The three lowest ³S levels of He, with all forces screened at κ = 0.003

Two electrons move in continuous space around a fixed nucleus of charge 2. In atomic units,
H = p₁²/2 + p₂²/2 − 2exp(−0.003r₁)/r₁ − 2exp(−0.003r₂)/r₂ + exp(−0.003r₁₂)/r₁₂.
The ³S sector has L = 0, even parity and antisymmetry in the positions of 1 and 2. Its continuum starts at E∞, the screened 1s energy of He⁺. Enclose its lowest levels E₁ ≤ E₂ ≤ E₃, relative to the binding energies Bₖ = E∞ − Eₖ, taking the bound on E₄ from a homotopy.

Bounds and the final ranges are rounded outwards (lower ends down, upper ends up), but Ritz values along the path to the nearest. Gaps, shortfalls and margins come from the printed numbers, unless stated otherwise.

The start. Dropping exp(−0.003r₁₂)/r₁₂ leaves H(0), two electrons in −2exp(−0.003r)/r. Counting nodes in interval arithmetic gives −1.9940067433 ≤ E∞ ≤ −1.9940067432. Every other orbital lies above −0.50, and twice that exceeds E∞, so below E∞ one electron stays in 1s. Screening raises a level by between 0 and 0.006:
orbital | Coulomb | screened ≥ | Coulomb + 0.006
2s | −0.500000 | −0.494029 | −0.494000
3s | −0.222222 | −0.216283 | −0.216222
4s | −0.125000 | −0.119109 | −0.119000
5s | −0.080000 | −0.074166 | −0.074000
6s | −0.055556 | −0.049792 | −0.049556
7s | −0.040816 | −0.035135 | −0.034816
8s | −0.031250 | −0.025662 | −0.025250
9s | −0.024691 | −0.019206 | −0.018691
10s | −0.020000 | −0.014627 | −0.014000
11s | −0.016529 | −0.011277 | −0.010529
12s | −0.013889 | −0.008767 | −0.007889
Adding E∞, the lowest ³S levels of H(0) are at least −2.48804 (1s2s), −2.21029 (1s3s), −2.11312 (1s4s), −2.06818 (1s5s), −2.04380 (1s6s), −2.02915 (1s7s), −2.01967 (1s8s), −2.01322 (1s9s), −2.00864 (1s10s), −2.00529 (1s11s) and −2.00278 (1s12s).

The homotopy. H(t) = H(0) + t exp(−0.003r₁₂)/r₁₂ increases with t, so a lower bound on a level holds for all later t. Each step picks a t at which level j is still under the known bound ρ on level j + 1, and bounds level j by Temple's inequality, Eⱼ ≥ ⟨H⟩ − σ²/(ρ − ⟨H⟩), for a function of 117 terms with variance σ². It starts from H(0)'s level 11, and rounds each bound down:
t | known | ⟨H(t)⟩ | σ² | new
0.195 | E₁₁ ≥ −2.00278 | −2.002902 | 1.16e-8 | E₁₀ ≥ −2.003
0.375 | E₁₀ ≥ −2.003 | −2.003189 | 3.87e-8 | E₉ ≥ −2.0034
0.54 | E₉ ≥ −2.0034 | −2.003692 | 7.52e-8 | E₈ ≥ −2.00395
0.7 | E₈ ≥ −2.00395 | −2.004343 | 1.21e-7 | E₇ ≥ −2.00466
0.86 | E₇ ≥ −2.00466 | −2.005116 | 1.7965e-7 | E₆ ≥ −2.00551
1 | E₆ ≥ −2.00551 | −2.006592 | 2.62e-7 | E₅ ≥ −2.00684
1 | E₅ ≥ −2.00684 | −2.013559 | 1.82e-6 | E₄ ≥ −2.01383
So the index falls from 11 to 4, and that level's Ritz value at t = 1 is −2.01377.

The lowest Ritz values along the path, in the homotopy's space of 117 terms:
t | E₁ | E₂ | E₃ | E₄ | E₅
0 | −2.48803 | −2.21029 | −2.11311 | −2.06817 | −2.04380
0.25 | −2.39782 | −2.16622 | −2.08755 | −2.05168 | −2.03239
0.5 | −2.31382 | −2.12630 | −2.06472 | −2.03708 | −2.02237
0.75 | −2.23643 | −2.09073 | −2.04470 | −2.02442 | −2.01375
1 | −2.16625 | −2.05974 | −2.02761 | −2.01377 | −2.00659

Temple and Lehmann. Take the bound on E₄ as ρ = −2.01383. No level lies between E₃ and ρ, so (H − E₃)(H + 2.01383) ≥ 0. Any ψ with ⟨H⟩ < −2.01383 and variance σ² then gives E₃ ≥ ⟨H⟩ − σ²/(−2.01383 − ⟨H⟩). Temple's bound uses the third Rayleigh–Ritz function, and Lehmann's the function that maximizes the right-hand side, among
ψ = P(Ω) exp(−2r₁ − 0.33r₂) + P(Ω − 2) exp(−3r₁ − 3r₂) − (1 ↔ 2),
where each P(n) is any polynomial of degree n in r₁, r₂, r₁₂ (absent for n < 0). The table gives the Ritz upper bound, that function's variance, the two lower bounds, and the gap from Lehmann to Ritz.
Ω | terms | Ritz | σ² | Temple | Lehmann | gap/B₃ | seconds
1 | 4 | 0.098 | 2.07 | – | – | – | 0.05
2 | 10 | −1.883 | 0.509 | – | – | – | 0.07
3 | 21 | −2.026 | 0.00144 | −2.15 | −2.037 | 0.33 | 0.2
4 | 38 | −2.02746 | 4.49e-4 | −2.061 | −2.02842 | 0.029 | 0.5
5 | 63 | −2.02760 | 1.212e-5 | −2.02849 | −2.02774 | 0.0042 | 1
6 | 97 | −2.027608 | 3.63e-6 | −2.02788 | −2.027637 | 8.6e-4 | 2
7 | 142 | −2.0276092 | 2.63e-7 | −2.027629 | −2.0276135 | 1.3e-4 | 5
8 | 199 | −2.02760925 | 5.93e-8 | −2.0276136 | −2.02760987 | 1.8e-5 | 9
Up to Ω = 2 the Ritz value exceeds −2.01383, so no lower bound is given. At Ω = 3, by the unrounded values, Lehmann gives up about 1.8e-4 in ⟨H⟩ to cut σ² from 0.00144 to 1.25e-4. Interval arithmetic certifies −2.02760987 ≤ E₃ ≤ −2.02760925, and the upper bound gives the scale B₃ ≈ 0.03360.

A certificate of 10 terms:
ψ = (1 − 1.87r₂ − 0.196r₁₂ + 0.399r₂² + 0.0134r₁r₂ − 0.0136r₁r₁₂ + 0.0272r₁₂² − 0.00102r₁₂³ − 0.00167r₂⁴) exp(−2r₁ − 0.33r₂) + (0.699r₂r₁₂) exp(−3r₁ − 3r₂) − (1 ↔ 2)
has ⟨H⟩ ≈ −2.02742 and σ² ≈ 5.33e-5. Subtracting 5.33e-5/0.01359 gives E₃ ≥ −2.0314, which is 0.11 B₃ short of the upper bound. Refitting without each term in turn, with unrounded coefficients, multiplies the shortfall by 5.5, 6.7, 3.4, 7.3, 1.1, 1.1, 2.8, 2.0, 9.1, 1.4.

What mattered for E₃. With the space at Ω = 6 restricted in one way at a time, the unrounded bounds lie this far from the unrounded Ritz value at Ω = 8, in units of B₃:
restriction | terms | Ritz above | Lehmann below
full space | 97 | 9.6e-6 | 8.1e-4
without exp(−3r₁ − 3r₂) | 84 | 2.1e-5 | 0.0051
no r₁₂ in P | 34 | 0.0022 | 0.073
even powers of r₁₂ in P | 58 | 3.3e-4 | 0.055
P linear in r₁₂ | 59 | 2.9e-5 | 0.012
P quadratic in r₁₂ | 76 | 1.0e-5 | 0.0014

Level 2. The lower bound on E₃, rounded down, now serves as ρ = −2.0277, with
ψ = P(Ω) exp(−2r₁ − 0.43r₂) + P(Ω − 2) exp(−3r₁ − 3r₂) − (1 ↔ 2).
Ω | terms | Ritz | σ² | Temple | Lehmann | gap/B₂ | seconds
1 | 4 | −1.930 | 0.485 | – | – | – | 0.05
2 | 10 | −2.0591 | 4.94e-4 | −2.075 | −2.0654 | 0.096 | 0.08
3 | 21 | −2.05969 | 1.65e-4 | −2.0649 | −2.0608 | 0.017 | 0.3
4 | 38 | −2.05974 | 9.47e-6 | −2.06004 | −2.05993 | 0.0029 | 0.5
5 | 63 | −2.059744 | 3.34e-6 | −2.05985 | −2.059780 | 5.5e-4 | 1
6 | 97 | −2.0597443 | 7.38e-7 | −2.059768 | −2.0597519 | 1.2e-4 | 2
7 | 142 | −2.05974437 | 1.19e-7 | −2.0597481 | −2.05974526 | 1.4e-5 | 5
8 | 199 | −2.059744375 | 1.37e-8 | −2.05974481 | −2.05974448 | 1.6e-6 | 9
Up to Ω = 1 the Ritz value exceeds −2.0277, so no lower bound is given. So −2.05974448 ≤ E₂ ≤ −2.059744375, and the upper bound gives the scale B₂ ≈ 0.06574.

A certificate of 9 terms:
ψ = (1 − 1.5r₂ − 0.13r₁₂ + 0.25r₂² + 0.024r₁r₂ − 0.025r₁r₁₂ + 0.014r₁₂² + 0.001r₂³r₁₂ − 0.00055r₂²r₁₂²) exp(−2r₁ − 0.43r₂) − (1 ↔ 2)
has ⟨H⟩ ≈ −2.05971 and σ² ≈ 1.40e-4. Subtracting 1.40e-4/0.03201 gives E₂ ≥ −2.0641, which is 0.066 B₂ short of the upper bound. Refitted without each term in turn, the shortfall grows by factors of 4.6, 5.2, 3.0, 3.7, 1.3, 1.3, 1.9, 1.5, 1.5.

Uncertified moments of three trial functions for E₂, where a cusp is the mean logarithmic slope of ψ at contact:
function | Ritz, Ω = 2 | Lehmann, Ω = 2 | Ritz, Ω = 8
⟨r₁⟩ = ⟨r₂⟩ | 5.446 | 5.415 | 5.858
⟨r₁₂⟩ | 10.18 | 10.12 | 11.00
⟨1/r₁₂⟩ | 0.1275 | 0.1291 | 0.1173
cusp in r₁ (Kato's value: −2) | −2.006 | −2.001 | −2.000

Level 1. The lower bound on E₂, rounded down, now serves as ρ = −2.06, with
ψ = P(Ω) exp(−2r₁ − 0.85r₂) + P(Ω − 2) exp(−3r₁ − 3r₂) − (1 ↔ 2).
Ω | terms | Ritz | σ² | Temple | Lehmann | gap/B₁ | seconds
0 | 1 | −1.90 | 1.08 | – | – | – | 0.02
1 | 4 | −2.155 | 0.0281 | −2.46 | −2.223 | 0.39 | 0.03
2 | 10 | −2.1654 | 0.00269 | −2.191 | −2.1681 | 0.016 | 0.05
3 | 21 | −2.16620 | 3.68e-4 | −2.1697 | −2.16639 | 0.0011 | 0.2
4 | 38 | −2.1662537 | 1.04e-5 | −2.166352 | −2.166269 | 8.9e-5 | 0.6
6 | 97 | −2.16625516 | 1.15e-7 | −2.1662563 | −2.16625566 | 2.9e-6 | 3
Up to Ω = 0 the Ritz value exceeds −2.06, so no lower bound is given. At Ω = 2, by the unrounded values, Lehmann gives up about 0.0011 in ⟨H⟩ to cut σ² from 0.00269 to 3.85e-4. So −2.16625566 ≤ E₁ ≤ −2.16625516, and the upper bound gives the scale B₁ ≈ 0.1722.

A certificate of 8 terms:
ψ = (1 + 1.2r₁ + 0.36r₁₂ + r₂² − 0.71r₁r₂ + 0.29r₁r₁₂ + 0.037r₁r₂r₁₂ − 0.0029r₂r₁₂²) exp(−2r₁ − 0.85r₂) − (1 ↔ 2)
has ⟨H⟩ ≈ −2.16443 and σ² ≈ 4.04e-4. Subtracting 4.04e-4/0.10443 gives E₁ ≥ −2.1683, which is 0.012 B₁ short of the upper bound. Refitted without each term in turn, the shortfall grows by factors of 5.9, 5.0, 7.1, 1000, 7.2, 2.7, 1.7, 1.1.

Where the slack in E₁ is. By quadrature, each range of the larger distance holds these shares of the Ritz function's probability and variance:
max(r₁, r₂) | probability at Ω = 4 | σ² at Ω = 2 | σ² at Ω = 4
below 0.2 | < 0.1% | 1.5% | 12.5%
0.2 to 1 | 0.1% | 42.1% | 58.6%
1 to 4 | 47.6% | 42.3% | 13.2%
4 to 10 | 51.6% | 13.6% | 11.7%
above 10 | 0.7% | 0.5% | 4.0%

What the starting level buys:
start at t = 0 | steps in t | E₄ ≥ | margin over E₃'s upper bound, in B₃
E₄ ≥ −2.06818 | none | −2.06818 | too low
E₅ ≥ −2.0438 | 0.37 | −2.04496 | too low
E₆ ≥ −2.02915 | 0.315, 0.62 | −2.03142 | too low
E₇ ≥ −2.01967 | 0.28, 0.545, 0.8 | −2.0228 | 0.14
E₈ ≥ −2.01322 | 0.25, 0.485, 0.71, 0.935 | −2.01701 | 0.32
E₉ ≥ −2.00864 | 0.23, 0.44, 0.64, 0.84, 1 | −2.01399 | 0.41
E₁₀ ≥ −2.00529 | 0.21, 0.405, 0.585, 0.765, 0.94, 1 | −2.01387 | 0.41
E₁₁ ≥ −2.00278 | 0.195, 0.375, 0.54, 0.7, 0.86, 1, 1 | −2.01383 | 0.41

What follows. One unit of energy is about 27.211 eV, and the approximate values come from the lower ends. The last 2 columns show how far each lower bound falls short of the best upper one, divided by that level's scale.
k | Bₖ | ≈ Bₖ in eV | H(0) | Lehmann
1 | 0.17224841 to 0.17224892 | 4.69 | 1.9 | 2.9e-6
2 | 0.065737631 to 0.065737737 | 1.79 | 2.3 | 1.6e-6
3 | 0.03360250 to 0.03360313 | 0.914 | 2.5 | 1.8e-5
The fourth ³S level is bound by at most 0.020.